LiBe⁶⁺ at a bond length of 1, lowest π state: a moment bootstrap for the energy, and which identities to add

An electron moves around two fixed nuclei on the z axis: A, of charge 4, at z = −0.5, and B, of charge 3, at z = 0.5. Its distances are a from A and b from B. E is the lowest level with angular momentum 1 about the z axis. In atomic units, without the constant Coulomb energy between A and B,
  H = −∇²/2 + V, with V = −4/a − 3/b.
A large variational calculation gives E ≈ −4.54276 (computed), and the continuum for this symmetry starts at 0. The task is to prove a lower bound without a basis set.

Use the prolate spheroidal coordinates λ = a + b and μ = a − b, and let p = λ² − μ², so that λ ≥ 1, −1 ≤ μ ≤ 1 and V = 2μ/p − 14λ/p. The lowest state is unique and has no nodes beyond those that its symmetry forces, so it is χ times a function of λ and μ, where χ = x + iy. As ∇²χ = 0, ∇²(χf) = χΔf, where Δf = ∇²f + 2∇χ·∇f/χ. Then
  |∇λ|² = 4(λ² − 1)/p, |∇μ|² = 4(1 − μ²)/p, ∇λ·∇μ = 0, Δλ = 16λ/p, Δμ = −16μ/p.

Let ψ be the lowest state, ⟨X⟩ the mean of X with weight |ψ|², and g = ∇ ln(ψ/χ). For any function f, ⟨f(H − E)⟩ = 0, which after integrating by parts reads
  ⟨f|g|²/2 + f(V − E) − Δf/4⟩ = 0.
For any vector field Y, integrating by parts gives
  ⟨Y·g + div Y/2⟩ = 0,
where div includes the weight |χ|², so that div(h∇v) = ∇h·∇v + hΔv. Here Y and ∇f must stay bounded near the charges, have no jumps, and grow at most like a power, so that no boundary term is left. The bootstrap keeps a few of these identities, forgets that they come from a wave function, and allows any probability distribution of the configuration and of g that satisfies them. The bound is the lowest energy of any allowed distribution. An identity that this distribution already satisfies can't improve it alone. One that it violates may not either, if other distributions tie with it. To prove a bound, add the identities with multipliers, so that f and Y become sums. Completing the square in g gives
  ⟨f(V − E) − Δf/4 + div Y/2 − |Y|²/(2f)⟩ ≤ 0, provided that f ≥ 0.
So if the function in these brackets is nowhere negative with E₀ in place of E, then (E − E₀)⟨f⟩ ≥ 0, and E ≥ E₀. “Proved” means that this was verified rigorously for all configurations by Bernstein subdivision. Proved bounds are rounded down, and the gaps and their percentages come from the bounds and E as printed. Limits are for ε → 0⁺, and a vanishing probability can still add to a mean that is large there. The distributions are rounded, so they meet even the kept identities only to within about 3% of their terms.

Each round scans a list of 29 simple identities for single additions, taking each f with its matching Y. It also looks for groups, by adding all the identities up to some degree and, if they gain, dropping the least useful in turn. It sets aside additions that gain too little, are numerically doubtful, or would bring more than 6 new identities or 17 in all. Of the rest it keeps the one with the largest estimate of ln(old gap/new gap)/(n + 1), even if another has a better bound. Here n is the number of identities added, and the gap is to the computed E. Any other additions shown are picked afterwards, and only if their bounds are worse and don't nearly tie. The tests on the distributions also come afterwards, and play no part in the choice.

Start with (1) and (2):
  (1) f = 1: ⟨|g|²⟩/2 + 2⟨μ/p⟩ − 14⟨λ/p⟩ − E = 0.
  (2) Y = ∇λ: ⟨∇λ·g⟩ + 8⟨λ/p⟩ = 0.
With f = 1 and Y = 2∇λ, E ≥ −8 is proved, which leaves a gap of 3.5 to the computed E.
The allowed distribution with the lowest energy is about this one (computed), which no wave function has:
  probability 1 at λ = 1/ε + 1, μ = 0 (far away, in the midplane), with g = −2∇λ
  probability 2ε at λ = 1, μ = ε − 1 (at A), with g = −2∇λ

Round 1. Some of the candidate identities, tested on this distribution with E = −8:
  (3) Y = μ∇μ: ⟨μ∇μ·g⟩ + 2⟨1/p⟩ − 10⟨μ²/p⟩ = 0.
    Here the left side is 0 + 2.0 − 10.0 ≈ −8.0.
  (4) Y = ∇μ: ⟨∇μ·g⟩ − 8⟨μ/p⟩ = 0.
    Here the left side is 0 + 8.00 ≈ 8.00.
  (5) Y = λ∇μ: ⟨λ∇μ·g⟩ − 8⟨λμ/p⟩ = 0.
    Here the left side is 0 + 8.00 ≈ 8.00.
  (6) f = μ: ⟨μ|g|²⟩/2 + 4⟨μ/p⟩ − 14⟨λμ/p⟩ + 2⟨μ²/p⟩ − E⟨μ⟩ = 0.
    Here the left side is 0 − 4.0 + 14.0 + 2.0 + 0 ≈ 12.0.
  (7) Y = μ∇λ: ⟨μ∇λ·g⟩ + 8⟨λμ/p⟩ = 0.
    Here the left side is 0 − 8.00 ≈ −8.00.
Adding identities to those kept so far would give (computed):
  (3): E ≥ −4.9
  (4): E ≥ −6.1
  (5): E ≥ −6.7
  (6) and (7): E ≥ −6.9
Keep (3). With f = 1 and Y = 1.46∇λ − 0.7μ∇μ, E ≥ −4.88 is proved, which leaves a gap of 0.34.
The allowed distribution with the lowest energy is about this one (computed), which no wave function has:
  probability 1 at λ = 1.9, μ = −0.51 (0.70 from A), with g = −1.46∇λ − 0.36∇μ

Round 2. Some of the candidate identities, tested on this distribution with E = −4.88:
  (4) as above.
    Here the left side is −0.32 + 1.22 ≈ 0.90.
  (6) as above.
    Here the left side is −1.72 − 0.61 + 4.05 + 0.16 − 2.49 ≈ −0.61.
  (7) as above.
    Here the left side is 2.32 − 2.31 ≈ 0.01.
Adding identities to those kept so far would give (computed):
  (4): E ≥ −4.64
  (6) and (7): E ≥ −4.70
  (7): no gain (meaning under about 1% of what is left to gain)
Keep (4). With f = 1 and Y = 1.4∇λ + (0.3 − 0.482μ)∇μ, E ≥ −4.638 is proved, which leaves a gap of 0.095.
The allowed distribution with the lowest energy is about this one (computed), which no wave function has:
  probability 0.89 at λ = 1.94, μ = −0.37 (0.79 from A), with g = −1.4∇λ − 0.478∇μ
  probability 0.11 at λ = 1.95, μ = 0.98 (0.49 from B), with g = −1.4∇λ + 0.17∇μ

Round 3. Some of the candidate identities, tested on this distribution with E = −4.638:
  (8) Y = μ²∇μ: ⟨μ²∇μ·g⟩ + 4⟨μ/p⟩ − 12⟨μ³/p⟩ = 0.
    Here the left side is −0.054 − 0.211 − 0.288 ≈ −0.553.
  (6) as above.
    Here the left side is −0.60 − 0.21 + 1.43 + 0.14 − 1.03 ≈ −0.27.
  (7) as above.
    Here the left side is 0.810 − 0.817 ≈ −0.007.
Adding identities to those kept so far would give (computed):
  (8): E ≥ −4.619
  (6) and (7): E ≥ −4.622
Keep (8). With f = 1 and Y = 1.4∇λ + (0.29 − 0.47μ − 0.06μ²)∇μ, E ≥ −4.621 is proved, which leaves a gap of 0.078.
The allowed distribution with the lowest energy is about this one (computed), which no wave function has:
  probability 0.54 at λ = 1.95, μ = −0.55 (0.70 from A), with g = −1.4∇λ − 0.53∇μ
  probability 0.46 at λ = 1.95, μ = 0.4 (0.78 from B), with g = −1.4∇λ − 0.092∇μ

Round 4. Some of the candidate identities, tested on this distribution with E = −4.621:
  (9) Y = λ∇λ: ⟨λ∇λ·g⟩ + 10⟨λ²/p⟩ − 2⟨1/p⟩ = 0.
    Here the left side is −8.6 + 10.7 − 0.6 ≈ 1.5.
  (10) f = λ²: ⟨λ²|g|²⟩/2 + 2⟨1/p⟩ − 10⟨λ²/p⟩ − 14⟨λ³/p⟩ + 2⟨λ²μ/p⟩ − E⟨λ²⟩ = 0.
    Here the left side is 12.0 + 0.6 − 10.7 − 29.1 − 0.3 + 17.6 ≈ −9.9.
  (5) as above.
    Here the left side is −0.521 + 0.536 ≈ 0.015.
  (7) as above.
    Here the left side is 0.539 − 0.536 ≈ 0.003.
  (11) f = μ²: ⟨μ²|g|²⟩/2 − 2⟨1/p⟩ + 10⟨μ²/p⟩ − 14⟨λμ²/p⟩ + 2⟨μ³/p⟩ − E⟨μ²⟩ = 0.
    Here the left side is 0.75 − 0.56 + 0.67 − 1.83 − 0.04 + 1.09 ≈ 0.08.
  (12) Y = μ²∇λ: ⟨μ²∇λ·g⟩ + 8⟨λμ²/p⟩ = 0.
    Here the left side is −1.05 + 1.04 ≈ −0.01.
  (6) as above.
    Here the left side is −0.410 − 0.137 + 0.938 + 0.134 − 0.522 ≈ 0.003.
Adding identities to those kept so far would give (computed):
  (9) and (10): E ≥ −4.560
  (5): no gain
  (7): no gain
  (11) and (12): E ≥ −4.616
  (6) and (7): no gain
Keep (9) and (10). Leaving one of them out would give, for example (computed):
  (10) alone: no gain
With f = 1 + 0.007λ² and Y = (1.27 + 0.086λ)∇λ + (0.298 − 0.47μ − 0.05μ²)∇μ, E ≥ −4.5603 is proved, which leaves a gap of 0.018.
The allowed distribution with the lowest energy is about this one (computed), which no wave function has:
  probability 0.43 at λ = 1.7, μ = −0.4 (0.65 from A), with g = −1.39∇λ − 0.469∇μ
  probability 0.3 at λ = 3.35, μ = −0.86 (1.2 from A), with g = −1.44∇λ − 0.617∇μ
  probability 0.27 at λ = 1.63, μ = 0.46 (0.59 from B), with g = −1.38∇λ − 0.07∇μ

Round 5. Some of the candidate identities, tested on this distribution with E = −4.5603:
  (12) as above.
    Here the left side is −1.72 + 1.21 ≈ −0.51.
  (7) as above.
    Here the left side is 1.65 − 0.85 ≈ 0.80.
  (5) as above.
    Here the left side is −0.523 + 0.854 ≈ 0.331.
  (11) as above.
    Here the left side is 1.24 − 0.59 + 0.70 − 2.13 − 0.04 + 1.59 ≈ 0.77.
  (13) Y = λ²∇λ: ⟨λ²∇λ·g⟩ + 12⟨λ³/p⟩ − 4⟨λ/p⟩ = 0.
    Here the left side is −26.4 + 27.9 − 2.2 ≈ −0.7.
Adding identities to those kept so far would give (computed):
  (7): E ≥ −4.5571
  (5): E ≥ −4.5567
  (11) and (12): E ≥ −4.5526
  (13): E ≥ −4.5568
Keep (11) and (12). Leaving one of them out would give, for example (computed):
  (12) alone: E ≥ −4.5563
  (11) alone: E ≥ −4.5554
With f = 1 + 0.008λ² + 0.052μ² and Y = (1.2591 + 0.096λ + 0.06μ²)∇λ + (0.2986 − 0.422μ − 0.034μ²)∇μ, E ≥ −4.5529 is proved, which leaves a gap of 0.010.
The allowed distribution with the lowest energy is about this one (computed), which no wave function has:
  probability 0.378 at λ = 3.14, μ = −0.44 (1.4 from A), with g = −1.44∇λ − 0.439∇μ
  probability 0.37 at λ = 1.63, μ = −0.33 (0.65 from A), with g = −1.38∇λ − 0.423∇μ
  probability 0.2 at λ = 1.56, μ = 0.52 (0.52 from B), with g = −1.38∇λ − 0.068∇μ
  probability 0.052 at λ = 1.9, μ = −1 (on the axis, 0.45 from A), with g = −1.39∇λ − 0.635∇μ

Round 6. Some of the candidate identities, tested on this distribution with E = −4.5529:
  (14) f = λ: ⟨λ|g|²⟩/2 − 4⟨λ/p⟩ − 14⟨λ²/p⟩ + 2⟨λμ/p⟩ − E⟨λ⟩ = 0.
    Here the left side is 7.3 − 2.2 − 15.0 − 0.2 + 10.0 ≈ −0.1.
  (15) Y = λμ∇λ: ⟨λμ∇λ·g⟩ + 10⟨λ²μ/p⟩ − 2⟨μ/p⟩ = 0.
    Here the left side is 3.43 − 2.52 + 0.07 ≈ 0.98.
  (16) f = λ³: ⟨λ³|g|²⟩/2 + 6⟨λ/p⟩ − 18⟨λ³/p⟩ − 14⟨λ⁴/p⟩ + 2⟨λ³μ/p⟩ − E⟨λ³⟩ = 0.
    Here the left side is 52.3 + 3.2 − 41.9 − 78.9 − 1.4 + 65.7 ≈ −1.0.
  (17) Y = λ³∇λ: ⟨λ³∇λ·g⟩ + 14⟨λ⁴/p⟩ − 6⟨λ²/p⟩ = 0.
    Here the left side is −72.3 + 78.9 − 6.4 ≈ 0.2.
  (18) Y = λμ∇μ: ⟨λμ∇μ·g⟩ + 2⟨λ/p⟩ − 10⟨λμ²/p⟩ = 0.
    Here the left side is 0.18 + 1.08 − 1.26 ≈ 0.00.
  (19) f = λμ: ⟨λμ|g|²⟩/2 + 2⟨λμ²/p⟩ − 14⟨λ²μ/p⟩ − E⟨λμ⟩ = 0.
    Here the left side is −2.49 + 0.25 + 3.53 − 3.00 ≈ −1.71.
  (13) as above.
    Here the left side is −26.0 + 27.9 − 2.2 ≈ −0.3.
Adding identities to those kept so far would give (computed):
  (14): E ≥ −4.5514
  (15): E ≥ −4.5516
  (18): no gain
  (15) and (19): E ≥ −4.5516
  (13), (14), (16) and (17): E ≥ −4.5481
Keep (13), (14), (16) and (17). Leaving one of them out would give, for example (computed):
  (14), (16) and (17) alone: E ≥ −4.5514
With f = 1 + 0.38λ − 0.1643λ² + 0.0643μ² + 0.02255λ³ and Y = (1.3676 + 0.529λ − 0.23λ² + 0.09μ² + 0.034λ³)∇λ + (0.374 − 0.522μ − 0.04μ²)∇μ, E ≥ −4.5483 is proved, which leaves a gap of 0.0055.
One more round was tried, but did not end in a better proved bound.

With 13 identities, the gap is 0.16% of the first one, and 0.12% of the binding energy.